Moment hierarchy for the spin-1/2 anisotropic XY model in a field on the J₁–J₂ body-centred cubic lattice, J = (1, 0.6), η = −0.5, h = 2.5

Spins 1/2 with Pauli matrices X, Y, Z sit on the infinite J₁–J₂ body-centred cubic lattice. Its 3D cell has one site (A), and A(1,0,0) is A shifted by (1,0,0) cells. Each cell's seven bonds form two symmetry classes:
class 1, J₁ = 1: A–A(1,0,0), A–A(0,1,0), A–A(0,0,1), A–A(1,1,1) (first neighbours, making a connected net)
class 2, J₂ = 0.6: A–A(1,1,0), A–A(1,0,1), A–A(0,1,1) (second neighbours, making separate nets)
H = Σ J (XᵢXⱼ + η YᵢYⱼ) − h Σ Zᵢ counts each bond once, with η = −0.5 and h = 2.5. Bound the ground-state energy per site, e.

Bounds and proved ranges are rounded outwards (lower ends down, upper ends up). Gaps and percentages come from the printed numbers.

Let x₁, x₂ be the means of ⟨XX⟩ over each class, y₁, y₂ those of ⟨YY⟩ over each class and m that of ⟨Z⟩ over the sites. Then e = 4x₁ + 1.8 x₂ − 2y₁ − 0.9 y₂ − 2.5 m. Squares give a first bound. Products are symmetrized, so that anticommuting strings cancel, and a string outside H is bounded by ±1.
Call A site 0 and A(1,0,0), A(−1,0,0), A(0,1,0), A(0,−1,0), A(0,0,1), A(0,0,−1), A(1,1,1), A(−1,−1,−1), A(1,1,0), A(−1,−1,0), A(1,0,1), A(−1,0,−1), A(0,1,1), A(0,−1,−1) sites 1 to 14, with T₁ = X₀X₁+X₀X₂+X₀X₃+X₀X₄+X₀X₅+X₀X₆+X₀X₇+X₀X₈, T₂ = X₀X₉+X₀X₁₀+X₀X₁₁+X₀X₁₂+X₀X₁₃+X₀X₁₄, T₃ = Y₀Y₁+Y₀Y₂+Y₀Y₃+Y₀Y₄+Y₀Y₅+Y₀Y₆+Y₀Y₇+Y₀Y₈, T₄ = Y₀Y₉+Y₀Y₁₀+Y₀Y₁₁+Y₀Y₁₂+Y₀Y₁₃+Y₀Y₁₄ and T₅ = Z₀. For V = −2.12 − 0.18 T₁ − 0.09 T₂ + 0.11 T₃ + 0.07 T₄ + T₅,
  0 ≤ V² = 4.4944 + 0.7632 T₁ + 0.3816 T₂ − 0.4664 T₃ − 0.2968 T₄ − 4.24 T₅ + 0.0324 T₁² + 0.0324 T₁T₂ − 0.0396 T₁T₃ − 0.0252 T₁T₄ − 0.36 T₁T₅ + 0.0081 T₂² − 0.0198 T₂T₃ − 0.0126 T₂T₄ − 0.18 T₂T₅ + 0.0121 T₃² + 0.0154 T₃T₄ + 0.22 T₃T₅ + 0.0049 T₄² + 0.14 T₄T₅ + T₅².
On average T₁ = 8x₁, T₂ = 6x₂, T₃ = 8y₁, T₄ = 6y₂, T₅ = m, T₁² ≤ 40 + 24x₂, T₁T₂ ≤ 24 + 24x₁, T₁T₃ ≥ −8, T₁T₄ = 0, T₁T₅ = 0, T₂² ≤ 36, T₂T₃ = 0, T₂T₄ ≥ −6, T₂T₅ = 0, T₃² ≤ 40 + 24y₂, T₃T₄ ≤ 24 + 24y₁, T₃T₅ = 0, T₄² ≤ 36, T₄T₅ = 0 and T₅² = 1, so 6.8832 x₁ + 3.0672 x₂ − 3.3616 y₁ − 1.4904 y₂ − 4.24 m ≥ −9.282.
Multiplying by 0.5811 gives e ≥ −5.39378 + R, with the remainder R = 0.00018 x₁ + 0.01766 x₂ − 0.04658 y₁ − 0.03393 y₂ − 0.03614 m (rounded away from zero). Since x₁ ≥ −1, x₂ ≥ −1, y₁ ≤ 1, y₂ ≤ 1 and m ≤ 1, R ≥ −0.13449. So e ≥ −5.5283.

Any state bounds e from above. These repeat a unit along the given cell vectors, perhaps with commuting or disjoint gates on top, so that interval arithmetic can evaluate them on the infinite lattice.
optimized unit | repeated by | e ≤
one unentangled spin | (1,0,0) (0,1,0) (0,0,1) | −3.4387
one spin with 7 commuting gates exp(−iθSᶻSᶻ), one a bond, in local axes | (1,0,0) (0,1,0) (0,0,1) | −3.6534
one 16-site cluster | (3,2,2) (1,0,−2) (0,2,0) | −3.5540
one 16-site cluster joined by four 4-site gates | (2,2,2) (2,−1,0) (1,2,−1) | −3.6109

The matrix ⟨P†Q⟩ over any list of operators is positive semidefinite in every state. A ground state averaged over symmetries keeps its energy, so entries can be equated under translations and 48 point operations, and many vanish or coincide by spin symmetries and time reversal. Optimizing over the remaining entries, or moments, is a semidefinite program, whose dual certificate is verified in interval arithmetic. The list is centred on A, with 1 included, and reach is the sum of an operator's sites' distances from the centre, in bonds. For example, with A, A(1,0,0), A(1,1,0), A(−1,0,0) as sites 0 to 3, the matrix's real part includes
P \ Q | X₀ | X₁ | X₂ | iZ₀Y₂ | iZ₀Y₃
X₀ | 1 | x₁ | x₂ | y₂ | y₁
X₁ | x₁ | 1 | x₁ | 0 | 0
X₂ | x₂ | x₁ | 1 | −⟨Z₀Z₂⟩ | 0
iZ₀Y₂ | y₂ | 0 | −⟨Z₀Z₂⟩ | 1 | ⟨Y₂Y₃⟩
iZ₀Y₃ | y₁ | 0 | 0 | ⟨Y₂Y₃⟩ | 1

rung | operators added (how many) | moments | e ≥ | relative gap to −3.6534 | uncertified x₁, x₂, y₁, y₂, m | seconds
1 | X, Y, Z to reach 1 (45); H's own bond strings to reach 1 (28) | 35 | −3.9616 | 8.4% | −0.20, −0.07, 0.72, 0.70, 0.38 | <0.1
2 | X, Y, Z to reach 2 (195); H's own bond strings to reach 2 (100) | 212 | −3.9483 | 8.1% | −0.20, −0.07, 0.73, 0.71, 0.36 | 0.8
3 | other Pauli strings on bonds to reach 1 (98) | 337 | −3.7237 | 1.9% | −0.10, −0.03, 0.71, 0.70, 0.48 | 1
4 | X, Y, Z to reach 3 (525) | 639 | −3.7070 | 1.5% | −0.09, −0.03, 0.72, 0.70, 0.48 | 9

Starting from rung 3's −3.7237, each group of operators is either dropped or extended by one shell, and the extensions' gains were used to choose rung 4:
operators | e ≥ if dropped | next reach (how many) | moments | e ≥ if extended
X, Y, Z | −3.9167 | 3 (525) | 639 | −3.7070
H's own bond strings | −3.7242 | 3 (320) | 721 | −3.7194
other Pauli strings on bonds | −3.9483 | 2 (350) | 636 | −3.7152
Dropping other Pauli strings on bonds costs most, 0.2246 or 319% of that rung's gap. Of the extensions that were run, that of X, Y, Z gains most, 0.0167 or 24% of that rung's gap.

Rung 4 raises the −5.5283 worked out above to −3.7070, with a separate certificate that isn't printed. So −3.7070 ≤ e ≤ −3.6534, which is 0.2147 to 0.2683 below the unentangled state's −3.4387. Minimizing and maximizing a mean under rung 3 and e ≤ −3.6534 bounds it too.
symmetry-averaged mean | rung 4, uncertified | best trial state | proved range
x₁ | −0.094 | −0.073 | −0.234 to −0.036
x₂ | −0.029 | −0.025 | −0.157 to 0.124
y₁ | 0.722 | 0.745 | not run
y₂ | 0.703 | 0.731 | not run
m | 0.480 | 0.468 | 0.315 to 0.644
XX on A–A(1,−1,0) (2 steps) | 0.034 | not run | −0.040 to 0.209
XX on A–A(2,1,0) (2 steps) | 0.0002 | not run | −0.150 to 0.069
XX on A–A(2,−1,0) (3 steps) | −0.016 | not run | −0.280 to 0.135
XX on A–A(2,1,−1) (3 steps) | −0.004 | not run | not run

At other values of h, rung 3 and a state with commuting gates, its repeating unit and angles chosen afresh for each row, give these bounds, beside some of the rung's uncertified means:
h | e ≥ | e ≤ | relative gap | m | XX on A–A(1,−1,0)
1 | −3.2208 | −3.1650 | 1.8% | 0.19 | 0.06
1.5 | −3.3398 | −3.2808 | 1.8% | 0.29 | 0.06
2 | −3.5076 | −3.4434 | 1.9% | 0.38 | 0.05
3 | −3.9876 | −3.9115 | 1.9% | 0.58 | 0.04
3.5 | −4.2988 | −4.2192 | 1.9% | 0.67 | 0.04
4.5 | −5.0585 | −4.9947 | 1.3% | 0.84 | 0.03